Quantum bond vibrations in a C₂₁H₁₃⁻ skeleton with five six-membered rings

In a Su–Schrieffer–Heeger model without Coulomb terms, 22 π electrons in all, each of spin ½, move on 21 carbon atoms, bonded along 1–2–3–4–5–6–1, 4–10–9–8–7–5, 7–17–16–15–14–8, 9–11–12–13–14, 11–21–20–19–18–12. The one-electron matrix h has −t on each of the 25 bonds, and each t is the coordinate of its own untruncated oscillator, with the potential (t − 1)²/κ and the quantum ω. In units of an unstrained bond's hopping, κ = 0.8 and ω = 0.05. Enclose the ground energy E, counted from the free oscillators' zero-point energy.

Bounds are rounded outwards (lower ones down, upper ones up), and both terms of a bond's energy are rounded so as to lower it. The tables' gaps come from the printed numbers.

At t = 1, det(x + h) = x(x − 1)(x + 1)(x¹⁸ − 24x¹⁶ + 239x¹⁴ − 1292x¹² + 4163x¹⁰ − 8255x⁸ + 10015x⁶ − 7111x⁴ + 2654x² − 394). The occupied Hückel levels are −2.569, −2.198, −1.964, −1.610, −1.482, −1.216, −1.166, −1.000, −0.807, −0.655, 0, which before rounding give −29.337. A Lewis structure that doubles 2–3, 4–10, 5–6, 7–17, 8–9, 11–21, 12–18, 13–14, 15–16, 19–20, at t = 1.8, gives E ≤ −10·2.8 = −28.

At any geometry the electrons' energy is at least −tr|X| + μ, with X = h − μ, and tr|X| ≤ tr(A + XA⁻¹X)/2 for every matrix A > 0. That is quadratic in the t's, so H lies above a set of softened harmonic oscillators. For μ = 0 and a diagonal A, each atom adds −A/2. A bond gains −ct², with c the mean of 1/A on its two atoms, and its ground energy is −c/(1 − κc) + (ω/2)(√(1 − κc) − 1).
A = 2.3, as in McClelland's bound, gives E ≥ −21·1.15 − 25(0.6667 + 0.0049) = −40.94. Better, take A = 2.2 on the 13 atoms with two bonds and 2.6 on the eight atoms with three bonds:
eight bonds of type 2–2: c = 5/11, 1 − κc = 7/11, energy −0.7143 − 0.0051
ten bonds of type 2–3: c = 60/143, 1 − κc = 95/143, energy −0.6316 − 0.0047
seven bonds of type 3–3: c = 5/13, 1 − κc = 9/13, energy −0.5556 − 0.0042
So E ≥ −(13·2.2 + 8·2.6)/2 − 8·0.7194 − 10·0.6363 − 7·0.5598 = −40.7368.

From above, relaxing the bonds to t = 1 + κp, with p the bond order, moves the levels to −3.70, −3.22, −2.92, −2.40, −2.19, −1.82, −1.72, −1.45, −1.23, −1.04, 0, at an elastic cost of 7.021. From the unrounded levels, that determinant gives E ≤ −36.344, and mixing in states with one phonon and one electron–hole pair gives E ≤ −36.391 (30 ms). The unrounded levels' HOMO–LUMO gap goes from 0.655 to 1.037. The tables give upper minus lower bound relative to the upper bound's gain over Hückel, here 7.054. The choice A = |X|, with μ at the Fermi level, makes the inequality exact at one geometry. At the relaxed one its diagonal is 2.01, 2.04, 1.96, 2.33, 2.25, 1.99, 2.28, 2.24, 2.28, 1.86, 2.25, 2.33, 1.81, 2.33, 1.92, 2.06, 1.93, 1.96, 2.04, 2.01, 1.99. The first two rows are worked above, and each later bound is a separate certificate with a full matrix A.
A | E ≥ | gap
a number | −40.94 | 64%
by number of bonds | −40.7368 | 62%
|X| with every t ≈ 1.47 | −36.671 | 4.0%
|X| at the relaxed geometry | −36.547 | 2.2%
optimized (70 ms) | −36.541 | 2.1%

At the relaxed geometry the comparison potential touches the true one and is convex, so for classical nuclei that geometry is the global minimum (to 10⁻⁶ in energy). The optimized A leaves frequencies of 0.51 to 0.82 times ω. Against the determinant it loses 0.197, 1.6% of that in the potential's minimum and 98.4% in zero-point energy, while the phonon admixture gains 0.047. Uncertified:
bonds | Hückel p | relaxed t | mean t in the lower bound
1–2, 19–20 | 0.62 | 1.47 | 1.47
1–6 | 0.69 | 1.57 | 1.57
2–3, 18–19 | 0.71 | 1.59 | 1.58
3–4 | 0.56 | 1.43 | 1.43
4–5 | 0.52 | 1.44 | 1.43
4–10, 14–15 | 0.55 | 1.43 | 1.43
5–6 | 0.60 | 1.47 | 1.47
5–7 | 0.46 | 1.34 | 1.34
7–8 | 0.55 | 1.45 | 1.45
7–17 | 0.59 | 1.48 | 1.48
8–9 | 0.51 | 1.40 | 1.40
8–14 | 0.50 | 1.40 | 1.40
9–10 | 0.63 | 1.53 | 1.52
9–11 | 0.45 | 1.34 | 1.34
11–12 | 0.51 | 1.42 | 1.42
11–21 | 0.60 | 1.48 | 1.48
12–13 | 0.57 | 1.46 | 1.45
12–18 | 0.55 | 1.42 | 1.42
13–14 | 0.58 | 1.47 | 1.46
15–16 | 0.68 | 1.56 | 1.55
16–17 | 0.65 | 1.51 | 1.51
20–21 | 0.69 | 1.56 | 1.56

one change | range of relaxed t | E ≥, relaxed A | E ≥, optimized A | E ≤ | gap
ω = 0.03 | as above | −36.466 | −36.463 | −36.372 | 1.3%
ω = 0.3 | as above | −37.559 | −37.453 | −36.589 | 12%
ω = 0.5 | as above | −38.369 | −38.129 | −36.719 | 19%
ω = 1 | as above | −40.392 | −39.694 | −36.975 | 36%
κ = 0.1 | 1.04 to 1.07 | −30.242 | −30.241 | −30.219 | 2.5%
κ = 0.2 | 1.09 to 1.14 | −31.145 | −31.144 | −31.101 | 2.4%
κ = 0.3 | 1.13 to 1.22 | −32.047 | −32.045 | −31.983 | 2.3%
κ = 1.2 | 1.49 to 1.90 | −40.148 | −40.135 | −39.918 | 2.1%
κ = 1.5 | 1.61 to 2.14 | unstable | −42.839 | −42.567 | 2.1%